A few dressed operators in place of all of T1 and T2: 8 electrons in 6 orbitals of the molecule C[Se]O with its Se–O bond stretched to 4.20 Å

The molecule CH₄OSe (SMILES C[Se]O), with its Se–O bond stretched from 1.81 to 4.20 Å. Bond lengths in Å: C–Se 1.95. We keep 8 electrons in 6 atom-centred combinations of RHF/def2-SVP orbitals, and freeze the other 44. They are 1 = p(Se→O), 2 = p(O→Se), 3 = s(Se), 4 = sp(C→Se), 5 = sp(Se→C), 6 = p(Se).

H = Σ h_pq E_pq + ½ Σ (pq|rs)(E_pq E_rs − δ_qr E_ps), where E_pq = a_p†a_q + b_p†b_q, and a and b annihilate up and down electrons. Our bounds are for this finite model, defined by these rounded integrals, with h_pq = h_qp, (pq|rs) = (qp|rs) = (rs|pq) and all others zero. All energies are in millihartree.
h11 = −2667, h22 = −1533, h33 = −3159, h44 = −2372, h55 = −2881, h66 = −2701, h12 = 15, h13 = −29, h14 = −1, h15 = −9, h23 = 2, h34 = −89, h35 = −234, h45 = −348
(11|11) = 419, (11|22) = 138, (11|33) = 422, (11|44) = 278, (11|55) = 399, (11|66) = 375, (22|22) = 748, (22|33) = 129, (22|44) = 116, (22|55) = 127, (22|66) = 126, (33|33) = 511, (33|44) = 257, (33|55) = 424, (33|66) = 429, (44|44) = 727, (44|55) = 378, (44|66) = 279, (55|55) = 513, (55|66) = 407, (66|66) = 431
(12|12) = 1, (13|13) = 86, (14|14) = 1, (15|15) = 32, (16|16) = 24, (34|34) = 4, (35|35) = 63, (36|36) = 89, (45|45) = 16, (46|46) = 2, (56|56) = 36
(11|12) = −3, (11|13) = 7, (11|15) = 2, (11|34) = 3, (11|35) = 19, (11|45) = 8, (22|12) = −9, (22|13) = 18, (22|14) = 1, (22|15) = 4, (22|23) = −2, (22|24) = 1, (22|25) = 1, (22|34) = 1, (22|35) = −1, (22|45) = 1, (33|12) = −5, (33|13) = −4, (33|14) = 1, (33|15) = −3, (33|23) = −1, (33|34) = 13, (33|35) = −26, (33|45) = −3, (44|12) = −4, (44|13) = −2, (44|14) = −1, (44|34) = −31, (44|35) = 58, (44|45) = 18, (55|12) = −4, (55|15) = 1, (55|23) = −1, (55|25) = −1, (55|34) = 1, (55|35) = 55, (55|45) = 31, (66|12) = −3, (66|23) = −1, (66|34) = 3, (66|35) = 22, (66|45) = 9
(12|13) = 2, (13|14) = 1, (13|15) = 21, (13|23) = −2, (13|24) = 1, (13|34) = 1, (13|35) = −2, (13|45) = −1, (14|35) = −1, (15|24) = 1, (15|35) = 1, (16|36) = 1, (34|35) = −11, (34|45) = −1, (35|45) = 17, (36|46) = 2, (36|56) = 24, (46|56) = 2

Can we bound the energy E of the lowest singlet to within 0.1 with a few well-chosen sums of cubic operators? The variational 2-RDM (two-electron reduced density matrix) lower bound, or bootstrap, is a semidefinite program. Its unknowns are the one- and two-body moments (expectation values), and it minimizes ⟨H⟩ under conditions that the true state meets. The moments that it finds, the minimizer, need not be those of any state. They can be taken real, and averaged over spin rotations and the changes of orbitals' signs that leave H unchanged. We start with the sum rules ⟨N⟩ = 8, ⟨E_pq N⟩ = 8⟨E_pq⟩ and ⟨S²⟩ = 0, and with ⟨O†O⟩ ≥ 0 for every O that removes two electrons (the P condition), adds two (Q) or moves one (G). The three-index conditions T1 and T2 are large, so we impose them only on a few chosen operators, such as eigenvectors of their matrices at the current minimizer. Each can give a separate inequality, or a row of a small matrix, which covers their combinations too. At each step we try further conditions, shortlist them by their results, and from that list keep the cheapest that meets the target, or else the cheapest that gains at least two thirds as much as the best.

For orbital 1, say, α1 = a1†a1, β1 = b1†b1, α1′ = 1 − α1, n1 = E11, m1 = 2 − n1, q1 = n1 − 1, S1 is its spin, and z1 and s1 project on zero and single occupation. A configuration lists the number of electrons in each orbital. The upper bound comes from a trial state, here the lowest singlet eigenvector, at −13118.494. Its main configurations, with their weights rounded down, are 112112 60.1%, 112202 20.3%, 112022 18.5%, 022112 0.29%, 022022 0.11%, 111122 0.11%. Numbers are computed in floating point unless they are called proved. Proved bounds are rounded outwards. Unproved energies and gains can be off by 1 in their last digit, as we round them so that they add up. Working uses the printed numbers, an expectation value given without working uses the unrounded moments, and a 0 may be a small number rounded.

Step 1. P, Q and G give −13119.648, which leaves a gap of 1.154. We show a few of the moments, rounded, in units of 10⁻⁴. We mostly pick ones that differ a lot from the trial state's, or that a test below depends on.
moment | meaning | trial state | minimizer
s1 | p(Se→O) singly occupied | 9930 | 9878
S1·S4 | spin correlation of p(Se→O) and sp(C→Se) | −254 | −393
S1·S5 | spin correlation of p(Se→O) and sp(Se→C) | 240 | 390
S2·S4 | spin correlation of p(O→Se) and sp(C→Se) | 238 | 381
S2·S5 | spin correlation of p(O→Se) and sp(Se→C) | −256 | −403
E53² | a pair from s(Se) to sp(Se→C) | −247 | −300
E56² | a pair from p(Se) to sp(Se→C) | −137 | −270
Against the trial state, the minimizer changes the terms of H that move no electrons by −0.56. Among the others, it saves most on moving a pair from p(Se) to sp(Se→C) (−0.48), then a pair from s(Se) to sp(Se→C) (−0.33), then an electron from p(Se→O) to p(O→Se) (−0.26).

Erdahl's T1 condition is ⟨O†O + OO†⟩ ≥ 0 for any sum O of products of three annihilators. The three-body terms cancel. T2 is like T1, but for products of a creator followed by two annihilators.
We count one eigenvector for each spin multiplet, and mark the quartets with a star. T1's lowest eigenvalues are −41, −24, −21, −18, −9.6, −9.2, −2.0. T2's lowest eigenvalues are −72, −54, −46, −44*, −42, −38, −33. The lowest eigenvector of T2 begins 0.33 a5†b5a1 − 0.27 a4†b4a2 + 0.27 a4†b5a2 − 0.26 a5†b4a1 − 0.26 a4†b5a1 + 0.26 a5†b4a2. These terms carry 46% of its weight, and on their own give ⟨O†O + OO†⟩ = 437, so the small terms are what makes it negative.

To find the numbered tests, we scan thousands of simple three-index inequalities at the minimizer, and pick a few that it breaks, favouring short ones with a large estimated gain.

(1) This tests the spins and occupations of p(Se→O), p(O→Se) and sp(Se→C) with the T2 operators u = b1†a1a2 and v = b5†a2a5, writing (u,v) for ⟨u†v + vu†⟩.
(u,u) = ⟨α1β1′α2 + α1′β1α2′⟩ = ⟨β1 − α1β1 + α1α2 − β1α2⟩ = 5001 − 62 + 29 − 4966 = 2
(v,v) = ⟨α2α5β5′ + α2′α5′β5⟩ = ⟨β5 + α2α5 − α2β5 − α5β5⟩ = 4914 + 2343 − 2612 − 1877 = 2768
(u,v) = ⟨a1†b5†b1a5⟩ = −260
For O = 13u + v, (O,O) = 169(2) + 2768 + 26(−260) = −3654, which is impossible. The trial state gives 541.

T2′ extends T2 by letting each of its two squares add its own single annihilators, on any of the same orbitals, to O. Three sets in braces give the orbitals for each of O's three factors. Eigenvectors halfway to the trial state are taken at the mean of its moments and the minimizer's.
A condition's cost is its number of Lagrange multipliers: one for an equation or inequality, and r(r + 1)/2 for each spin block with r rows, which makes 2034 for P, Q and G. Its gain is the rise in the bound when we add it and solve again.
To search for good orbitals for a type of condition, we estimate the gains of many choices, solve with up to three of the most promising, and list the best. Other candidates may just take the orbitals of a numbered test. In all we solve with 13 conditions, and list 11.
condition | cost | gain
lowest T1 eigenvector | 1 | 0.207
(1) with any coefficients | 3 | 0.156
5 lowest T1 eigenvectors as separate inequalities | 5 | 0.208
5 lowest T2 eigenvectors as separate inequalities | 5 | 0.271
10 lowest T2 eigenvectors as separate inequalities | 10 | 0.295
5 lowest T2 eigenvectors as one matrix | 11 | 0.305
5 lowest T2 eigenvectors halfway to the trial state as one matrix | 11 | 0.417
5 lowest T1 eigenvectors as one matrix | 15 | 0.218
T2 on {1}†{3,4}{3,5} | 34 | 0.196
9 lowest T1 eigenvectors as one matrix | 45 | 0.317
T2′ on the commutators [H, a_p] | 171 | 0.000
We keep the 10 lowest T2 eigenvectors as separate inequalities, and the gap falls to 0.859.

Step 2.
moment | meaning | trial state | minimizer
q1 | excess electrons in p(Se→O) | −33 | 1
z6 | p(Se) empty | 2 | 6
S2·S6 | spin correlation of p(O→Se) and p(Se) | 0 | −25
E53² | a pair from s(Se) to sp(Se→C) | −247 | −276
E56² | a pair from p(Se) to sp(Se→C) | −137 | −226

T1's lowest eigenvalues are −38, −32, −10, −7.7, −5.4, −5.2, −3.7. T2's lowest eigenvalues are −63, −53, −43*, −39, −34*, −32, −27. The lowest eigenvector of T2 begins 0.39 a5†b4a1 + 0.39 a4†b5a1 − 0.36 a5†b5a1 − 0.29 a4†b4a1 + 0.26 b2†b5b4. These terms carry 59% of its weight, and on their own give ⟨O†O + OO†⟩ = −8.

(2) This tests the spins and occupations of p(O→Se) and p(Se) with the T2′ operators u = b6†b2a6, v = α6′a2 and w = β6′a2.
(u,u) = ⟨β2α6β6′ + β2′α6′β6⟩ = ⟨α6′ − β2α6′ + β2β6′ − α6′β6′⟩ = 18 − 1 + 18 − 6 = 29
(v,v) = ⟨α2α6′ + α2′α6′⟩ = ⟨α6′⟩ = 18
(w,w) = ⟨α2β6′ + α2′β6′⟩ = ⟨β6′⟩ = 18
(u,v) = ⟨a2†b6†b2a6⟩ = 17
(u,w) = ⟨−a2†b6†b2a6⟩ = −17
(v,w) = ⟨α6′β6′⟩ = 6
For O = u − v + w, (O,O) = 29 + 18 + 18 − 2(17) + 2(−17) − 2(6) = −15, which is impossible. The trial state gives 0.

We solve with 12 conditions, and list 10.
condition | cost | gain
lowest T1 eigenvector | 1 | 0.034
(2) alone | 1 | 0.017
5 lowest T1 eigenvectors as separate inequalities | 5 | 0.066
5 lowest T2 eigenvectors as separate inequalities | 5 | 0.061
5 lowest T2 eigenvectors as one matrix | 9 | 0.063
5 lowest T2 eigenvectors halfway to the trial state as one matrix | 9 | 0.062
5 lowest T1 eigenvectors as one matrix | 15 | 0.141
9 lowest T1 eigenvectors as one matrix | 45 | 0.239
T2 on {4,5}†{1}{4,5} | 46 | 0.099
5 lowest T2 eigenvectors in one matrix with those kept | 76 | 0.178
We keep the 9 lowest T1 eigenvectors as one matrix, and the gap falls to 0.620.

Step 3.
moment | meaning | trial state | minimizer
q1 | excess electrons in p(Se→O) | −33 | −13
s1 | p(Se→O) singly occupied | 9930 | 9905
S2·S6 | spin correlation of p(O→Se) and p(Se) | 0 | −9
E54 | an electron from sp(C→Se) to sp(Se→C) | 9719 | 9723
E53² | a pair from s(Se) to sp(Se→C) | −247 | −288

T1's lowest eigenvalues are −16, −9.0, −7.9, −2.6, −2.5, −2.1, −1.7. T2's lowest eigenvalues are −25, −19, −18*, −17, −14, −13*, −13. The lowest eigenvector of T2 begins 0.34 a4†b5a2 + 0.34 a5†b4a2 − 0.33 a4†b4a2 − 0.30 a5†b5a2 − 0.27 a5†b1a1. These terms carry 50% of its weight, and on their own give ⟨O†O + OO†⟩ = 6.

(3) This tests the spins and occupations of p(Se→O), p(O→Se) and sp(Se→C) with the T2 operators u = b1†a1a2, v = b6†a2a6 and w = b5†a2a5.
(u,u) = ⟨α1β1′α2 + α1′β1α2′⟩ = ⟨β1 − α1β1 + α1α2 − β1α2⟩ = 4993 − 41 + 20 − 4967 = 5
(v,v) = ⟨α2α6β6′ + α2′α6′β6⟩ = ⟨α6′ − α2α6′ + α2β6′ − α6′β6′⟩ = 6 − 6 + 0 − 3 = −3, which is already impossible
(w,w) = ⟨α2α5β5′ + α2′α5′β5⟩ = ⟨β5 + α2α5 − α2β5 − α5β5⟩ = 4919 + 2391 − 2555 − 1885 = 2870
(u,v) = ⟨a1†b6†b1a6⟩ = 0
(u,w) = ⟨a1†b5†b1a5⟩ = −157
(v,w) = ⟨−a5†b6†b5a6⟩ = 1
For O = 20u − 15v + w, (O,O) = 400(5) + 225(−3) + 2870 − 600(0) + 40(−157) − 30(1) = −2115, which is impossible. The trial state gives 811. Mixing in 2115/2926 ≈ 72% of the trial state would repair it, so alone it can close at most that much of the gap.

condition | cost | gain
lowest T2 eigenvector | 1 | 0.010
(3) alone | 1 | 0.042
5 lowest T1 eigenvectors as separate inequalities | 5 | 0.046
5 lowest T2 eigenvectors as separate inequalities | 5 | 0.015
5 lowest T2 eigenvectors as one matrix | 11 | 0.033
5 lowest T1 eigenvectors as one matrix | 15 | 0.054
T1 on {2}{2,4}{1,4,5} | 39 | 0.002
10 lowest T1 eigenvectors as one matrix | 55 | 0.070
5 lowest T2 eigenvectors in one matrix with those kept | 84 | 0.083
5 lowest T1 eigenvectors in one matrix with those kept | 105 | 0.099
T2′ on the commutators [H, a_p] | 171 | 0.000
We keep the 10 lowest T1 eigenvectors as one matrix, and the gap falls to 0.550.

Step 4.
moment | meaning | trial state | minimizer
s1 | p(Se→O) singly occupied | 9930 | 9901
z6 | p(Se) empty | 2 | 6
S2·S6 | spin correlation of p(O→Se) and p(Se) | 0 | −17
E54 | an electron from sp(C→Se) to sp(Se→C) | 9719 | 9721
E53² | a pair from s(Se) to sp(Se→C) | −247 | −278
Against the trial state, the minimizer changes the terms of H that move no electrons by +0.30. Among the others, it saves most on moving a pair from s(Se) to sp(Se→C) (−0.20), then an electron from sp(C→Se) to sp(Se→C) (−0.17), then an electron from p(Se→O) to p(O→Se) (−0.14).

T1's lowest eigenvalues are −5.6, −3.6, −1.5, −0.9, −0.7, −0.6, −0.3. T2's lowest eigenvalues are −17, −14, −13, −10*, −10, −8.3*, −8.1. The lowest eigenvector of T2 begins 0.30 a5†b5a1 − 0.29 a4†b4a2 + 0.28 a4†b5a2 + 0.27 a5†b4a2 − 0.26 a5†b5a2. These terms carry 39% of its weight, and on their own give ⟨O†O + OO†⟩ = 250.

(4) This tests the amplitude for moving an electron from p(Se→O) to p(O→Se) with the T2 operators u = b6†a2a6 and v = b6†a1a6.
(u,u) = ⟨α2α6β6′ + α2′α6′β6⟩ = ⟨α6′ − α2α6′ + α2β6′ − α6′β6′⟩ = 12 − 12 + 0 − 6 = −6, which is already impossible
(v,v) = ⟨α1α6β6′ + α1′α6′β6⟩ = ⟨α6′ − α1α6′ + α1β6′ − α6′β6′⟩ = 12 − 12 + 11 − 6 = 5
(u,v) = ⟨−a2†a1α6′ + a2†a1β6′⟩ = −0 + 1 = 1
For O = 7u − v, (O,O) = 49(−6) + 5 − 14(1) = −303, which is impossible. The trial state gives 0.

We solve with 11 conditions, and list 10.
condition | cost | gain
lowest T1 eigenvector | 1 | 0.010
(4) with any coefficients | 3 | 0.048
5 lowest T1 eigenvectors as separate inequalities | 5 | 0.024
5 lowest T2 eigenvectors as separate inequalities | 5 | 0.138
5 lowest T2 eigenvectors as one matrix | 11 | 0.156
5 lowest T2 eigenvectors halfway to the trial state as one matrix | 11 | 0.180
T2 on {6}†{6}{1,2} | 13 | 0.048
5 lowest T1 eigenvectors as one matrix | 15 | 0.033
5 lowest T2 eigenvectors in one matrix with those kept | 84 | 0.175
5 lowest T1 eigenvectors in one matrix with those kept | 300 | 0.087
We keep the 5 lowest T2 eigenvectors as separate inequalities, and the gap falls to 0.412.

Step 5. The unit is now 10⁻⁵.
moment | meaning | trial state | minimizer
z6 | p(Se) empty | 24 | 53
S2·S5 | spin correlation of p(O→Se) and sp(Se→C) | −2556 | −3035
S2·S6 | spin correlation of p(O→Se) and p(Se) | 0 | −224
E21 | an electron from p(Se→O) to p(O→Se) | 13528 | 13976
E53² | a pair from s(Se) to sp(Se→C) | −2473 | −2679

T1's lowest eigenvalues are −57, −25, −17, −12, −10, −8.9, −4.2. T2's lowest eigenvalues are −162, −123, −106, −104*, −90, −84, −74*. The lowest eigenvector of T2 begins 0.33 a1†b2a2 + 0.30 a1†b1a1 − 0.27 a5†b5a1 + 0.25 a4†b5a1 + 0.25 a5†b4a1. These terms carry 40% of its weight, and on their own give ⟨O†O + OO†⟩ = 6241.

(5) This tests the amplitude for moving an electron from p(O→Se) to sp(C→Se) with the T2 operators u = b6†a2a6 and v = b6†a4a6.
(u,u) = ⟨α2α6β6′ + α2′α6′β6⟩ = ⟨α6′ − α2α6′ + α2β6′ − α6′β6′⟩ = 156 − 155 + 5 − 53 = −47, which is already impossible
(v,v) = ⟨α4α6β6′ + α4′α6′β6⟩ = ⟨α6′ − α4α6′ + α4β6′ − α6′β6′⟩ = 156 − 79 + 99 − 53 = 123
(u,v) = ⟨−a4†a2α6′ + a4†a2β6′⟩ = −5 + 16 = 11
For O = 10u − v, (O,O) = 100(−47) + 123 − 20(11) = −4797, which is impossible. The trial state gives 0.

condition | cost | gain
(5) alone | 1 | 0.017
5 lowest T1 eigenvectors as separate inequalities | 5 | 0.029
5 lowest T2 eigenvectors as separate inequalities | 5 | 0.057
5 lowest T2 eigenvectors as one matrix | 11 | 0.058
5 lowest T1 eigenvectors as one matrix | 15 | 0.036
5 lowest T1 eigenvectors halfway to the trial state as one matrix | 15 | 0.041
10 lowest T2 eigenvectors as one matrix | 34 | 0.076
5 lowest T2 eigenvectors in one matrix with those kept | 146 | 0.105
5 lowest T1 eigenvectors in one matrix with those kept | 300 | 0.086
We keep the 10 lowest T2 eigenvectors as one matrix, and the gap falls to 0.336.

Step 6. The unit is now 10⁻⁴.
moment | meaning | trial state | minimizer
m6 | holes in p(Se) | 5 | 38
q1 | excess electrons in p(Se→O) | −33 | −2
S2·S6 | spin correlation of p(O→Se) and p(Se) | 0 | −28
E21 | an electron from p(Se→O) to p(O→Se) | 1353 | 1399
E53² | a pair from s(Se) to sp(Se→C) | −247 | −264

T1's lowest eigenvalues are −4.0, −3.0, −2.0, −1.7, −1.3, −1.1, −0.7. T2's lowest eigenvalues are −10, −8.6, −6.8*, −6.5, −6.0*, −5.4, −4.8. The lowest eigenvector of T2 begins 0.37 a5†b4a2 + 0.37 a4†b5a2 − 0.32 a4†b4a2 − 0.29 a5†b5a2 + 0.27 a2†b2a2. These terms carry 53% of its weight, and on their own give ⟨O†O + OO†⟩ = 372.

condition | cost | gain
5 lowest T1 eigenvectors as separate inequalities | 5 | 0.020
5 lowest T2 eigenvectors as separate inequalities | 5 | 0.027
5 lowest T2 eigenvectors as one matrix | 9 | 0.027
10 lowest T2 eigenvectors as separate inequalities | 10 | 0.033
5 lowest T1 eigenvectors as one matrix | 15 | 0.032
5 lowest T1 eigenvectors halfway to the trial state as one matrix | 15 | 0.039
5 lowest T2 eigenvectors in one matrix with those kept | 289 | 0.060
5 lowest T1 eigenvectors in one matrix with those kept | 300 | 0.085
We keep the 5 lowest T2 eigenvectors in one matrix with those kept, and the gap falls to 0.276.

We stop here, at our limit of six steps.

These six additions cost 438, and fall short of the target. Leaving out each addition in turn would lose 0.000, 0.034, 0.049, 0.000, 0.000 and 0.060. For comparison, P, Q and G would leave 0.449 with all of T1 at a cost of 2695, or 0.002 with all of T2′ at a cost of 30201.

For the conditions that we kept, the Lagrange multipliers write H as a constant plus terms with nonnegative expectation values (a sum-of-squares certificate, too long to print). Rounding them and the trial state, checking in exact arithmetic and rounding the result outwards proves −13118.770 ≤ E ≤ −13118.493.
Evaluating the certificate in the trial state shows where the remaining gap is, rounded so as to add up: 0.011 in P, 0.087 in Q, 0.060 in G, 0.036 in step 2's addition, 0.049 in step 3's addition and 0.033 in step 6's addition. The other conditions have under 0.001 each.